Building a superpotential for a linear potential with a Yukawa centre in two dimensions, one function at a time

In the continuum in two dimensions, H = −∇² + V(r) (ħ = 1, mass ½), with V(r) = r − 4e^(−2r)/r. Bound the lowest level E with m = 0 and with |m| = 1 by factorizing H. Errors are relative to the kinetic energy.

Bounds are rounded outwards (lower ones down, upper ones up). Errors come from the printed numbers, unless stated otherwise.

For m = 0 and any φ(r), let A = d/dr − 1/(2r) + φ. On reduced radial functions H = A†A + L, where L = V + φ′ + φ/r − φ², so E ≥ inf L (Barta), as A†A ≥ 0. If the solution of Au = 0 has a finite norm and energy, it gives the upper bound ⟨L⟩. Maximizing inf L is a convex problem. Of 32 candidate terms, each step adds the one that does best and can be rounded and proved in interval arithmetic, with near ties going to the shorter formula. A few of the others, picked by rank, are compared with it, using unrounded and uncertified optima. The tables give each step's bounds, L at a few radii, and the time to round and prove the lower bound. Errors are measured from the middle of the node count's interval.

1. Alone, a constant leaves an error of 18%. Using 1/(1 + r) instead would make it 1.1 times as large, and using e^(−r) instead would make it 1.3 times as large. With φ = 4, L = 4/r − 16 + r − 4e^(−2r)/r ≥ −12.1, tightest at r ≈ 1.9. Here u = √r exp(−4r).
2. Adding 1/(1 + r) removes 99.5% of the error. That gain would be 99.8% as large with √(0.2 + r), 89% with r/(1 + r²) and under 1% with 1/r. With φ = 3.27 + 0.734/(1 + r), L = 3.27/r − 10.6929 + r + 0.734/(r(1 + r)) − 4.80036/(1 + r) − 1.272756/(1 + r)² − 4e^(−2r)/r ≥ −9.386, tightest at r ≈ 0.086. Here u = √r (1 + r)^(−0.734) exp(−3.27r).
3. Adding r/(1 + r²) removes 79% of the error. That gain would be 99% as large with r e^(−5r), 76% with √(0.05 + r) and under 1% with 1/√r. With φ = 3.46 + 0.5405/(1 + r) − 0.1526r/(1 + r²), L = 3.46/r − 11.9716 + r + 0.5405/(r(1 + r)) − 3.74026/(1 + r) − 0.3052/(1 + r²) + 1.055992r/(1 + r²) − 0.83264025/(1 + r)² + 0.1649606r/((1 + r)(1 + r²)) + 0.28191324r²/(1 + r²)² − 4e^(−2r)/r ≥ −9.3757, tightest at r ≈ 0.099 and 0.89.
4. Adding r e^(−5r) removes 83% of the error. That gain would be 99.6% as large with 1/(0.2 + r). With φ = 3.42 + 0.58006/(1 + r) − 0.11991r/(1 + r²) + 0.0118r e^(−5r), φ′ = −0.58006/(1 + r)² + 0.11991(1 + r)(r − 1)/(1 + r²)² + 0.0118(1 − 5r)e^(−5r) and L ≥ −9.37342, tightest at r ≈ 0.26 and 0.63.

A validated node count gives −9.3729651 < E < −9.3729650, with a kinetic energy near 14.9.
step | lower | error | upper | error | L(0.01) | L(0.088) | L(0.22) | L(0.44) | L(1) | time
1 | −12.1 | 18% | −9.349 | 0.16% | −8.1 | −8.6 | −9.3 | −10.2 | −11.5 | 10 ms
2 | −9.386 | 0.087% | −9.3729552 | 0.000066% | −9.090 | −9.386 | −9.374 | −9.381 | −9.316 | 60 ms
3 | −9.3757 | 0.018% | −9.37296456 | 3.3×10⁻⁶% | −9.3386 | −9.3755 | −9.3742 | −9.3705 | −9.3739 | 0.1 s
4 | −9.37342 | 0.0031% | −9.3729637 | 9.1×10⁻⁶% | −9.37019 | −9.37317 | −9.37338 | −9.37315 | −9.3601 | 0.2 s

Refitting without one term multiplies the final unrounded error by 130 (a constant), 550 (1/(1 + r)), 6.4 (r/(1 + r²)) and 6.1 (r e^(−5r)). At step 3 the dual optimum (uncertified), the lowest-energy distribution that these terms can't rule out, puts probabilities 0.711 and 0.289 at r ≈ 0.0963 and 0.869. Its ⟨r⟩ ≈ 0.320 and ⟨V⟩ ≈ −24.3 compare with the true 0.262 and −24.3.

For |m| = 1, L = V + φ′ + 3φ/r − φ².

1. Alone, 1/(5 + r) leaves an error of 27%. Using a constant instead would make it 1.1 times as large, and using e^(−0.2r) instead would make it 1.1 times as large. With φ = 7/(5 + r), L = r + 21/(r(5 + r)) − 56/(5 + r)² − 4e^(−2r)/r ≥ 2.19, tightest at r ≈ 1.5. Here u = r^(3/2) (5 + r)⁻⁷.
2. Adding r e^(−r²) removes 46% of the error. That gain would be 95% as large with r e^(−2r). With φ = 7/(5 + r) − 0.5r e^(−r²), L = r + 21/(r(5 + r)) − 56/(5 + r)² − 4e^(−2r)/r − 2e^(−r²) + r²e^(−r²) + 7r e^(−r²)/(5 + r) − 0.25r²e^(−2r²) ≥ 2.36, tightest at r ≈ 1.7. Here u = r^(3/2) (5 + r)⁻⁷ exp(−0.25e^(−r²)).
3. Adding e^(−0.2r) removes 41% of the error. That gain would be 47% as large with r/√(25 + r²). With φ = 33/(5 + r) − 0.47r e^(−r²) − 5.26e^(−0.2r), L = r − 15.78e^(−0.2r)/r + 1.052e^(−0.2r) + 99/(r(5 + r)) − 27.6676e^(−0.4r) + 347.16e^(−0.2r)/(5 + r) − 1122/(5 + r)² − 4e^(−2r)/r − 1.88e^(−r²) + 0.94r²e^(−r²) − 4.9444r e^(−r(0.2 + r)) + 31.02r e^(−r²)/(5 + r) − 0.2209r²e^(−2r²) ≥ 2.44, tightest at r ≈ 2.0.

A validated node count gives 2.5568 < E < 2.5569, with a kinetic energy near 1.37.
step | lower | error | upper | error | L(0.3) | L(0.9) | L(1.6) | L(2.4) | L(4) | time
1 | 2.19 | 27% | 2.87 | 23% | 4.20 | 2.51 | 2.20 | 2.55 | 3.89 | 20 ms
2 | 2.36 | 14% | 2.89 | 24% | 2.79 | 2.42 | 2.37 | 2.57 | 3.89 | 40 ms
3 | 2.44 | 8.5% | 2.571 | 1.0% | 2.58 | 2.57 | 2.50 | 2.51 | 3.34 | 0.1 s

At step 2 the dual optimum (uncertified), the lowest-energy distribution that these terms can't rule out, puts probabilities 0.15 and 0.85 at r ≈ 0.631 and 1.83. Its ⟨r⟩ ≈ 1.65 and ⟨V⟩ ≈ 1.33 compare with the true 1.64 and 1.18.

These factorizations alone put the excitation energy between 11.81 and 11.95.